A donor in a prolate valley and a magnetic field

The masses along x, y and z are 1, 1 and 10. In effective atomic units H = ½(p_x + A_x)² + ½(p_y + A_y)² + 0.05p_z² − 1/r, with A = 0.25(−y, x, 0) for a field B = 0.5. Enclose E, the lowest level with L_z = m = −1 and even parity under z → −z, in the 3D continuum.

Bounds are rounded outwards (lower ones down, upper ones up). Gaps and percentages come from the printed numbers.

Without the attraction the spectrum starts at E₀ = 0.25, the lowest Landau level.

Lowering every inverse mass to 0.1 and dropping the harmonic term leaves a Coulomb level with n = 2, so E ≥ −1/(2·0.1·2²) − 0.25 ≥ −1.5000. The kinetic energy contains 0.05(p_x² + p_y² + p_z²) and 0.45(p_x² + p_y²). Each can take part of the charge, as a Coulomb problem in 3 and 2 dimensions with n ≥ 2 and 3/2. Shares in the ratio 0.4 : 2.025 give E ≥ −1/4.85 − 0.25 ≥ −0.4562. From above, the trial function r e^(−λr) with nℓ = 2p has ⟨H⟩ = 0.41λ² − 0.5λ − 0.25 + 0.1875/λ², and λ = 1 gives E ≤ −0.1525.

To prove E ≥ ε, show that H − ε has no negative eigenvalue. For a share t of the kinetic energy, write H − ε = [t(p² + λ²)/2 − 1/r] + W. The bracket is diagonal in the Sturmians, which are Coulomb functions with the common exponent λ and ⟨1/r⟩ = 1. Its entries are tλn − 1, with n = radial nodes + ℓ + 1, so only the first few are negative. W is a sum of squares ‖Xψ‖². Projecting each Xψ on a few Sturmians can only lower it, and leaves a finite matrix (Bazley–Fox).

Take t = 0.1, λ = 3.1 and ε = −0.2806, so that W = 0.45|p_x − ip_y − 0.25i(x − iy)|² + 0.003125(x² + y²) + 0.0001 in this sector, where |X|² means X†X. Drop the last term, which is positive. Let c₁ to c₈ be ψ's coefficients on (nℓ) = 2p, 3p, 4p, 4f, 5p, 5f, 6p, 6f. The bracket is nonnegative on all others, and on these it gives
  −0.38c₁² − 0.07c₂² + 0.24c₃² + 0.24c₄² + 0.55c₅² + 0.55c₆² + 0.86c₇² + 0.86c₈².
Projected on n ≤ 4, the term in |p_x − ip_y − 0.25i(x − iy)|² adds
  1.847(c₁ + 0.5011c₂ − 0.3333c₃ + 0.4412c₄ − 0.2296c₅ + 0.1669c₆ + 0.01329c₇ − 0.008698c₈)²
  + 1.538(c₂ + 0.2405c₃ − 0.06043c₄ − 0.6643c₅ + 0.4876c₆ + 0.03552c₇ − 0.02325c₈)².
The term in x² + y² adds
  0.001259(c₁ − (3/2)c₂ + (3√10/10)c₃ − (2√15/15)c₄ − (√5/10)c₅ + (√30/30)c₆)²
  + 0.002203(c₂ − (3√10/5)c₃ + (8√15/105)c₄ + (3√5/5)c₅ − 0.5738c₆ − (2√35/35)c₇ + (2√15/35)c₈)²
  + 0.001154(c₃ − 1.607c₅ + 0.6803c₇)²
  + 0.001319(c₄ − (29√2/44)c₆ + (3/11)c₈)²
  + 1.669e-4(c₅ − 0.7559c₇)²
  + 7.724e-4(c₆ − (√2/3)c₈)².
The sum has the diagonal 1.47, 1.94, 0.544, 0.607, 1.33, 0.970, 0.863, 0.861. Eliminating c₈ down to c₁ gives the pivots 0.861, 0.863, 0.968, 0.996, 0.594, 0.374, 0.546, 0.026. With no negative pivots, E ≥ −0.2806.

Now every square is projected on n ≤ N + 1 and ℓ ≤ max ℓ + 1. The upper bound is Rayleigh–Ritz's on n ≤ N, with its own λ, and both are checked in interval arithmetic.
N | max ℓ | functions | λ | t | lower | upper | gap/binding | seconds, given λ
2 | 1 | 1 | 3.5 | 0.095 | −0.39 | −0.152 | 0.54 | 0.05
3 | 2 | 2 | 2.8 | 0.099 | −0.269 | −0.167 | 0.23 | 0.06
4 | 3 | 4 | 2.6 | 0.099 | −0.2026 | −0.1871 | 0.035 | 0.06
6 | 5 | 9 | 2.6 | 0.099 | −0.19547 | −0.1935 | 0.0044 | 0.07
8 | 7 | 16 | 3 | 0.088 | −0.194896 | −0.19456 | 7.6e-4 | 0.07
11 | 10 | 30 | 3 | 0.088 | −0.194832 | −0.194788 | 9.9e-5 | 0.06
15 | 14 | 56 | 4 | 0.052 | −0.19481952 | −0.1948177 | 4.1e-6 | 0.07
21 | 18 | 108 | 5 | 0.034 | −0.194818852 | −0.194818776 | 1.7e-7 | 0.09
The binding energy obeys 0.444818776 ≤ E₀ − E ≤ 0.444818852, and relative gaps use its lower end. The earlier lower bounds fall short of the best upper one by 293% (heaviest mass), 59% (split charge) and 19% (the worked projection).

At N = 11 and ε = −0.194832, W = 0.456|p_x − ip_y − 0.25i(x − iy)|² + 0.00275(x² + y²) + 0.006p_z² + 0.004832. Without the term in |p_x − ip_y − 0.25i(x − iy)|², the bound is −1.18; without x² + y², the bound is −0.210; without p_z², the bound is −0.1987.

Keeping only the lowest angular momenta, at N = 11 and the same λ, with t searched afresh:
max ℓ | its weight in ψ at N = 21 (uncertified) | lower | upper
1 | 0.8983 | −0.246 | −0.171
3 | 0.0906 | −0.1979 | −0.1898
5 | 0.0098 | −0.19515 | −0.19386
7 | 0.0011 | −0.194868 | −0.19465

The best Ritz function's moments (uncertified), with the first trial's in brackets, are ⟨1/r⟩ ≈ 0.538 (0.500), ⟨x² + y²⟩ ≈ 5.19 (6.00), ⟨z²⟩ ≈ 0.432 (1.50), ⟨p_x² + p_y²⟩ ≈ 0.802 (0.800) and ⟨p_z²⟩ ≈ 0.606 (0.200).

Other levels, bounded the same way:
sector | level | lower | upper | level − E ≥ | ≤
m = 0, even in z | 1 | −0.89480 | −0.89478 | −0.69999 | −0.69996
m = 0, odd in z | 1 | −0.32968 | −0.32966 | −0.13487 | −0.13484
m = −1, odd in z | 1 | −0.08187 | −0.08186 | 0.11294 | 0.11296

Varying B:
B | E₀ | binding at least | at most
0.15 | 0.075 | 0.28880 | 0.28881
0.35 | 0.175 | 0.38756 | 0.38757
0.5 | 0.25 | 0.44481 | 0.44482
0.7 | 0.35 | 0.50918 | 0.50922